Bazley's bounds for two particles on a 3-sphere, with Lorentzian repulsion

Two spin-½ fermions on the surface of a 3-sphere in ℝ⁴ have H = −½(∇₁² + ∇₂²) + V, with V = 5/(0.25 + r²) along the chord r, for unit radius. E is the lowest level of symmetry ¹S, whose states are functions of r alone.

Bounds are rounded outwards (lower ones down, upper ones up). Gaps come from the printed numbers.

Write the state as f(r) times the free state with orbital momenta 0 and 0. On f, H = K + V, and means ⟨…⟩ have the weight r²(4 − r²)^(1/2) on [0, 2]. Here Krᵏ = ¼k(k + 4) rᵏ − k(k + 1) rᵏ⁻², so Kr² = −6 + 3r² and Kr⁴ = −20r² + 8r⁴. ⟨Krᵏ⟩ = 0 gives ⟨r²⟩ = 2, ⟨r⁴⟩ = 5, ⟨r⁶⟩ = 14, ⟨r⁸⟩ = 42 and ⟨r¹⁰⟩ = 132.

K has eigenfunctions f₀ = 1, f₁ = 1 − (1/2)r² and f₂ = 1 − (4/3)r² + (1/3)r⁴, at 0, 3 and 8, and ⟨f₁²⟩ = ⟨1 − r² + (1/4)r⁴⟩ = 1 − 2 + 5/4 = 1/4 and ⟨f₂²⟩ = ⟨1 − (8/3)r² + (22/9)r⁴ − (8/9)r⁶ + (1/9)r⁸⟩ = 1 − 16/3 + 110/9 − 112/9 + 14/3 = 1/9. If P projects on the first n, Schwarz's inequality gives Bazley's V ≥ P(PV⁻¹P)⁻¹P. K plus this smaller operator is an n × n matrix with all other levels untouched, so its levels are lower bounds. V⁻¹ = (0.25 + r²)/5 needs
⟨f₀|0.25 + r²|f₀⟩ = ⟨1/4 + r²⟩ = 1/4 + 2 = 9/4
⟨f₀|0.25 + r²|f₁⟩ = ⟨1/4 + (7/8)r² − (1/2)r⁴⟩ = 1/4 + 7/4 − 5/2 = −1/2
⟨f₁|0.25 + r²|f₁⟩ = ⟨1/4 + (3/4)r² − (15/16)r⁴ + (1/4)r⁶⟩ = 1/4 + 3/2 − 75/16 + 7/2 = 9/16
⟨f₀|0.25 + r²|f₂⟩ = ⟨1/4 + (2/3)r² − (5/4)r⁴ + (1/3)r⁶⟩ = 1/4 + 4/3 − 25/4 + 14/3 = 0
⟨f₁|0.25 + r²|f₂⟩ = ⟨1/4 + (13/24)r² − (19/12)r⁴ + (23/24)r⁶ − (1/6)r⁸⟩ = 1/4 + 13/12 − 95/12 + 161/12 − 7 = −1/6
⟨f₂|0.25 + r²|f₂⟩ = ⟨1/4 + (1/3)r² − (37/18)r⁴ + (20/9)r⁶ − (31/36)r⁸ + (1/9)r¹⁰⟩ = 1/4.
Normalized, V⁻¹ ≈ [[0.4500, −0.2000, 0], [−0.2000, 0.4500, −0.2000], [0, −0.2000, 0.4500]], which is inverted before rounding.
n = 1 gives the level 5/(9/4) ≈ 2.222 < 3, so E ≥ 2.222.
For n = 2, inverting and adding K gives [[2.769, 1.231], [1.231, 5.769]], with lowest eigenvalue 4.269 − √(1.5² + 1.231²) ≈ 2.329 < 8, so E ≥ 2.328.
For n = 3, inverting and adding K gives [[2.948, 1.633, 0.726], [1.633, 6.673, 1.633], [0.726, 1.633, 10.948]], with lowest eigenvalue 2.332 < 15, so E ≥ 2.332.

Rayleigh–Ritz in the same functions gives upper bounds. Here are the bounds on E, with gaps relative to V's shift of this level, about 2.33.
n | lower | upper | gap
1 | 2.222 | 3.049 | 35%
2 | 2.3289 | 2.3355 | 0.28%
4 | 2.33274 | 2.33292 | 0.0077%
8 | 2.3328835 | 2.3328848 | 5.6×10⁻⁵%
16 | 2.33288462280 | 2.33288462305 | 1.1×10⁻⁸%
Altogether 2.33288462280 ≤ E ≤ 2.33288462305.